Bound states of a network with five attractive vertices and two leads

The wires are AB, BC, EH of length 1; EF, FG of length 2; AC, AD, DE of length 3. Half-infinite leads start at F and H. A continuous ψ has the energy ∫ψ′² + Σαψ(vertex)², with α = −2 at C and H; α = −1 at A, B and D; α = 0 at E and F; α = 1 at G. Count the levels λ = −κ² below the continuum, and bound them.

Bounds on λ and κ are rounded outwards (lower ones down, upper ones up), and for the supersolution κ coth κℓ is rounded down and κ/sinh κℓ up. Percentages and factors come from the printed bounds, and are rounded up.

For given vertex values, named after the vertices, the least energy is approached with ψ linear on the wires and nearly constant on the leads:

2A²/3 + B² − 2C²/3 − D²/3 + 11E²/6 + F² + 3G²/2 − H² − 2AB − 2AC/3 − 2AD/3 − 2BC − 2DE/3 − EF − 2EH − FG
= (3/2)(G − F/3)² + (5/6)(F − 3E/5)² − (H + E)² + (38/15)(E − 5D/38)² − (43/114)(D + 38A/43)² + (124/129)(A − 129B/124 − 43C/124)² − (5/124)(B + 167C/5)² + (221/5)C².

With three negative squares, there are exactly three negative levels.

Cutting every wire at its midpoint lowers all levels, and forcing ψ = 0 at a vertex's neighbours raises the lowest. Either way, each attractive vertex is left at the centre of a star, whose κ solves one equation.

vertex | cut star | pinned star
A | κ[tanh(κ/2) + 2 tanh(3κ/2)] = 1, κ ≤ 0.589 | unbound: Σ1/ℓ = 5/3 ≥ 1
B | κ[2 tanh(κ/2)] = 1, κ ≤ 1.044 | unbound: Σ1/ℓ = 2 ≥ 1
C | κ[tanh(κ/2) + tanh(3κ/2)] = 2, κ ≤ 1.304 | κ[coth(κ) + coth(3κ)] = 2, κ ≥ 0.787
D | κ[2 tanh(3κ/2)] = 1, κ ≤ 0.661 | κ[2 coth(3κ)] = 1, κ ≥ 0.429
H | κ[1 + tanh(κ/2)] = 2, κ ≤ 1.279 | κ[1 + coth(κ)] = 2, κ ≥ 0.796

So −1.71 ≤ λ₁ ≤ −0.633.

For given vertex values, the least energy plus κ²∫ψ² is a quadratic form. Its matrix Q has the diagonal α + κ×(leads) + Σκ coth κℓ and the off-diagonals −κ/sinh κℓ. At κ = 1.11, (κ coth κℓ, κ/sinh κℓ) is (1.380, 0.821) for ℓ = 1; (1.136, 0.244) for ℓ = 2; (1.112, 0.080) for ℓ = 3. Rounded down and applied to (11, 29, 51, 1, 1, 1, 1, 2), Q gives

A: 2.604×11 − 0.821×29 − 0.080×(51 + 1) = 0.675
B: 1.760×29 − 0.821×(11 + 51) = 0.138
C: 0.492×51 − 0.080×11 − 0.821×29 = 0.403
D: 1.224×1 − 0.080×(11 + 1) = 0.264
E: 3.628×1 − 0.080×1 − 0.244×1 − 0.821×2 = 1.662
F: 3.382×1 − 0.244×(1 + 1) = 2.894
G: 2.136×1 − 0.244×1 = 1.892
H: 0.490×2 − 0.821×1 = 0.159

Such a positive vector with no negative row (a supersolution) makes Q positive semidefinite, so λ₁ ≥ −1.2321. In general Q has one negative pivot for each level below −κ². Take the pivots from A to H.

At κ = 1.105 they are 2.59, 1.49, 0.0018, 1.05, 3.61, 3.35, 2.11, 0.294, and at 1.104 the negative one is C's −0.00082, so −1.2211 ≤ λ₁ ≤ −1.2188.
At κ = 0.95 they are 2.20, 1.23, −0.435, 0.909, 3.22, 2.91, 1.96, 0.00023, and at 0.949 the negative ones are C's −0.44 and H's −0.0017, so −0.9025 ≤ λ₂ ≤ −0.9006.
At κ = 0.472 they are 1.14, 0.328, −4.62, 0.015, −1.82, 1.86, 1.54, 0.026, and at 0.471 the negative ones are C's −4.7, E's −2.4 and H's −0.082, so −0.22279 ≤ λ₃ ≤ −0.22184.

Against those upper bounds, κ² of the deepest cut stars overstates the binding energies by at most 40%, 82% and a factor of 5.0, and the supersolution, with κ set just above the numerical ground state's, overstates the first by at most 1.1%.